A Landau-level droplet of six spin-polarized fermions at L = 45 with second-level Coulomb repulsion: bounds from smaller clusters

Six spin-polarized fermions in the plane are restricted to one Landau level, with orbitals of angular momentum 0, 1, 2, … and total angular momentum L = 45, which leaves 1,206 states. A pair of relative angular momentum m (odd) has the energy V_m = [(2m − 1)!!/(2m)!!] (8m − 3)(8m − 11)/[16(2m − 1)(2m − 3)], which is 1/r in the n = 1 level, scaled. Bound the least interaction energy E.

Bounds are rounded outwards (lower ones down, upper ones up), the certificate's constant down, and the first term of each S(x) up. Gaps come from the printed numbers.

The energy is Σ V_m n_m, where n_m ≥ 0 is the mean number of pairs with that m, so conditions on the n_m bound it from below. The m of the 15 pairs sum to 6/2 times the part of L that isn't in the centre of mass, so Σ m n_m ≤ 6·45/2 = 135, a mean m ≤ 9. The optimum, on the convex hull of V_m, is n₉ = 15, with V₉ ≈ 0.191335, so E ≥ 15·0.191335 → 2.87.

The guiding-centre structure factor at wave number √x is a mean square. Averaged over directions, that says S(x) = 3 exp(x/2) + Σ n_m L_m(x) ≥ 0, with Laguerre's L_m. With the first term rounded up, that optimum has S(0.4) ≈ 3.67 + 15·(−0.492) ≈ −3.7. Imposing it at 19 points up to x = 5 gives 3.28, at n₅ ≈ 9.71, n₁₅ ≈ 1.73 and n₁₇ ≈ 3.56 (rounded afterwards). The rounded certificate is V_m ≥ 0.3607 − 0.0124 m + 0.122 L_m(0.4) for m = 1, 3, …, 45, so E ≥ 15·0.3607 − 0.0124·135 − 0.122·3.67 ≥ 3.28.

Clusters give another bound. Let e_k(M) be the least energy of k particles with angular momentum M. Any k of the six have the same energy per pair as the whole, and a mean internal M ≤ 45(k − 1)/5, so the lower convex hull of e_k over all M ≤ 45 bounds that energy. Only M near the mean are listed, but the hull also takes in the others, bounded by diagonalization or by the hull for k − 1.
k = 3, mean M ≤ 18: for M = 13 to 23, e₃ ≥ 0.7437, 0.7316, 0.6518, 0.6518, 0.6419, 0.5885, 0.5885, 0.5809, 0.5409, 0.5409, 0.5348. The hull rests on M = 18, so E ≥ (15/3)·0.5885 ≥ 2.94.
k = 4, mean M ≤ 27: for M = 22 to 32, e₄ ≥ 1.4134, 1.4134, 1.388, 1.3693, 1.2803, 1.2803, 1.2626, 1.2495, 1.1779, 1.1779, 1.1636. The hull rests on M = 26 and 30, so E ≥ (15/6)·[(3/4)·1.2803 + (1/4)·1.1779] ≥ 3.13.
k = 5, mean M ≤ 36: for M = 31 to 41, e₅ ≥ 2.4479, 2.3977, 2.3569, 2.3196, 2.2528, 2.2528, 2.2114, 2.1745, 2.1665, 2.084, 2.084. The hull rests on M = 35 and 40, so E ≥ (15/10)·[(4/5)·2.2528 + (1/5)·2.084] ≥ 3.32.

From above, the best single configuration, in the orbitals 5, 6, 7, 8, 9, 10, has n₁, n₃, …, n₁₅ ≈ 1.92, 1.80, 1.52, 1.41, 1.51, 1.93, 2.00, 1.65 and, from all its unrounded n_m, E ≤ 3.60. Diagonalization gives 0.44, 2.19, 3.92, 2.20, 1.04, 0.75, 0.87, 1.06 and E ≤ 3.45.
bound | largest matrix | E ≥ | gap/3.45 | time
pairs | 1 | 2.87 | 17% | –
pairs and S(x) | 1 | 3.28 | 4.9% | 20 ms
k = 3 | 44 | 2.94 | 15% | 20 ms
k = 4 | 351 | 3.13 | 9.3% | 0.1 s
k = 5 | 1115 | 3.32 | 3.8% | 1 s

For L = 42 to 47, the best of these methods, rerun at each L, put E in [3.46, 3.60], [3.41, 3.56], [3.36, 3.53], [3.32, 3.45], [3.28, 3.44], [3.24, 3.40].